Mean-field theory and entanglement in the transverse-field Ising model on two triangles that share a side

Each site has a spin ½ with Pauli matrices X, Y, Z, and a string is a product of these. Is the lowest energy of a product of single-site states also a lower bound on the lowest eigenvalue E₀?
  (a) H = −Z₁Z₂ − Z₁Z₃ − 2Z₂Z₃ − Z₂Z₄ − Z₃Z₄ − 5X₁ − 5X₂ − 5X₃ − 5X₄
  (b) H = 2Z₁Z₂ + 2Z₁Z₃ + 2Z₂Z₃ + 2Z₂Z₄ + 2Z₃Z₄ − 5X₁ − 5X₂ − 5X₃ − 5X₄

Bounds are rounded outwards (lower ones down, upper ones up). Percentages come from the rounded numbers as printed.

(a) Such a product, with Bloch vectors (xᵢ, yᵢ, zᵢ), has the energy E = −z₁z₂ − z₁z₃ − 2z₂z₃ − z₂z₄ − z₃z₄ − 5x₁ − 5x₂ − 5x₃ − 5x₄. Each vector has length at most 1, so with one Lagrange multiplier for each site,
  L = 5(x₁² + z₁²) + 5(x₂² + z₂²) + 5(x₃² + z₃²) + 5(x₄² + z₄²) ≤ 20,
and completing the squares gives
  2E + L + 20 = 5(x₁ − 1)² + 5(x₂ − 1)² + 5(x₃ − 1)² + 5(x₄ − 1)² + (1/5)(5z₁ − z₂ − z₃)² + (1/5)(−z₂ − z₃ + 5z₄)² + (1/115)(23z₂ − 12z₃)² + (77/23)z₃².
So every product of single-site states, and every mixture of them, has E ≥ −(20 + 20)/2 = −20.

Now allow entanglement, and take these blocks side by side (unnormalized, with Z = 1 on ↑):
  4|↑↑↑⟩ + 3|↑↑↓⟩ + 3|↑↓↑⟩ + 3|↑↓↓⟩ + 3|↓↑↑⟩ + 3|↓↑↓⟩ + 3|↓↓↑⟩ + 4|↓↓↓⟩ on sites 1, 2 and 3, with ⟨X₁⟩ = ⟨X₂⟩ = ⟨X₃⟩ = 42/43, ⟨Z₂⟩ = ⟨Z₃⟩ = 0, ⟨Z₁Z₂⟩ = ⟨Z₁Z₃⟩ = ⟨Z₂Z₃⟩ = 7/43
  |↑⟩ + |↓⟩ on site 4, with ⟨X₄⟩ = 1, ⟨Z₄⟩ = 0
A term's mean is the product of its parts' means in the blocks. This gives ⟨H⟩ = −7/43 − 7/43 − 2·(7/43) − 5·(42/43) − 5·(42/43) − 5·(42/43) − 5 = −873/43 ≤ −20.3023. That is 1.5% deeper than the bound on products. So mean-field theory gives no lower bound, and every ground state is entangled.

On any set of mutually anticommuting strings P, Σ⟨P⟩² ≤ 1, because the operator Σ⟨P⟩P has the mean Σ⟨P⟩² and squares to that same number. These inequalities can be added with weights. The weighted sets
  2 × {Z₁Z₂, X₁}
  1 × {Z₁Z₃, X₁}
  1 × {Z₁Z₃, X₃}
  3 × {Z₂Z₃, X₂}
  1 × {Z₂Z₃, X₃}
  2 × {Z₂Z₄, X₄}
  1 × {Z₃Z₄, X₃}
  1 × {Z₃Z₄, X₄}
add up to 2⟨Z₁Z₂⟩² + 2⟨Z₁Z₃⟩² + 4⟨Z₂Z₃⟩² + 2⟨Z₂Z₄⟩² + 2⟨Z₃Z₄⟩² + 3⟨X₁⟩² + 3⟨X₂⟩² + 3⟨X₃⟩² + 3⟨X₄⟩² ≤ 12. By Cauchy–Schwarz, with each squared coupling divided by its coefficient in that sum,
  ⟨H⟩² ≤ 12·(1/2 + 1/2 + 4/4 + 1/2 + 1/2 + 25/3 + 25/3 + 25/3 + 25/3) = 436,
so all states have ⟨H⟩ ≥ −2√109 ≥ −20.8807.

Hence −20.8807 ≤ E₀ ≤ −20.3023, a gap of 2.8% of the trial energy's depth below the spectrum's mean (at 0). Numerically (uncertified) E₀ ≈ −20.4639, so the lower bound has 72% of the slack.

(b) Here E = 2z₁z₂ + 2z₁z₃ + 2z₂z₃ + 2z₂z₄ + 2z₃z₄ − 5x₁ − 5x₂ − 5x₃ − 5x₄. With
  L = 5(x₁² + z₁²) + 5(x₂² + z₂²) + 5(x₃² + z₃²) + 5(x₄² + z₄²) ≤ 20,
we have
  2E + L + 20 = 5(x₁ − 1)² + 5(x₂ − 1)² + 5(x₃ − 1)² + 5(x₄ − 1)² + (1/5)(5z₁ + 2z₂ + 2z₃)² + (1/5)(2z₂ + 2z₃ + 5z₄)² + (1/85)(17z₂ + 2z₃)² + (57/17)z₃².
So every product of single-site states has E ≥ −(20 + 20)/2 = −20.

Now allow entanglement, and start from the state with X₁ = X₂ = X₃ = X₄ = 1. With c = cos θ and s = sin θ, U = exp(iθG/2) has U†PU = cP + i·sPG if P anticommutes with G. Apply U in turn for
  G = Z₃Y₄, c₁ = 40/41, s₁ = −9/41
  G = Y₁Z₃, c₂ = 40/41, s₂ = −9/41
  G = Y₁Z₂, c₃ = 40/41, s₃ = −9/41
  G = Z₂Y₄, c₄ = 40/41, s₄ = −9/41
Only products of the fixed strings have nonzero means in the starting state, so ⟨Z₁Z₂⟩ = c₂s₃ = −360/1681, ⟨Z₁Z₃⟩ = s₂c₃ = −360/1681, ⟨Z₂Z₃⟩ = 0, ⟨Z₂Z₄⟩ = c₁s₄ = −360/1681, ⟨Z₃Z₄⟩ = s₁c₄ = −360/1681, ⟨X₁⟩ = c₂c₃ = 1600/1681, ⟨X₂⟩ = c₃c₄ = 1600/1681, ⟨X₃⟩ = c₁c₂ = 1600/1681, ⟨X₄⟩ = c₁c₄ = 1600/1681. This gives ⟨H⟩ = 2·(−360/1681) + 2·(−360/1681) + 2·(−360/1681) + 2·(−360/1681) − 5·(1600/1681) − 5·(1600/1681) − 5·(1600/1681) − 5·(1600/1681) ≤ −20.7495. That is 3.7% deeper than the bound on products, so the ground state is entangled.

The weighted sets
  4 × {Z₁Z₂, X₁}
  1 × {Z₁Z₃, X₁}
  3 × {Z₁Z₃, X₃}
  4 × {Z₂Z₃, X₂}
  1 × {Z₂Z₄, X₂}
  3 × {Z₂Z₄, X₄}
  2 × {Z₃Z₄, X₃}
  2 × {Z₃Z₄, X₄}
add up to 4⟨Z₁Z₂⟩² + 4⟨Z₁Z₃⟩² + 4⟨Z₂Z₃⟩² + 4⟨Z₂Z₄⟩² + 4⟨Z₃Z₄⟩² + 5⟨X₁⟩² + 5⟨X₂⟩² + 5⟨X₃⟩² + 5⟨X₄⟩² ≤ 20. By Cauchy–Schwarz,
  ⟨H⟩² ≤ 20·(4/4 + 4/4 + 4/4 + 4/4 + 4/4 + 25/5 + 25/5 + 25/5 + 25/5) = 500,
so all states have ⟨H⟩ ≥ −10√5 ≥ −22.3607.

Hence −22.3607 ≤ E₀ ≤ −20.7495, a gap of 7.8% of the trial energy's depth below the spectrum's mean (at 0). Numerically E₀ ≈ −20.8160, so the lower bound has 96% of the slack.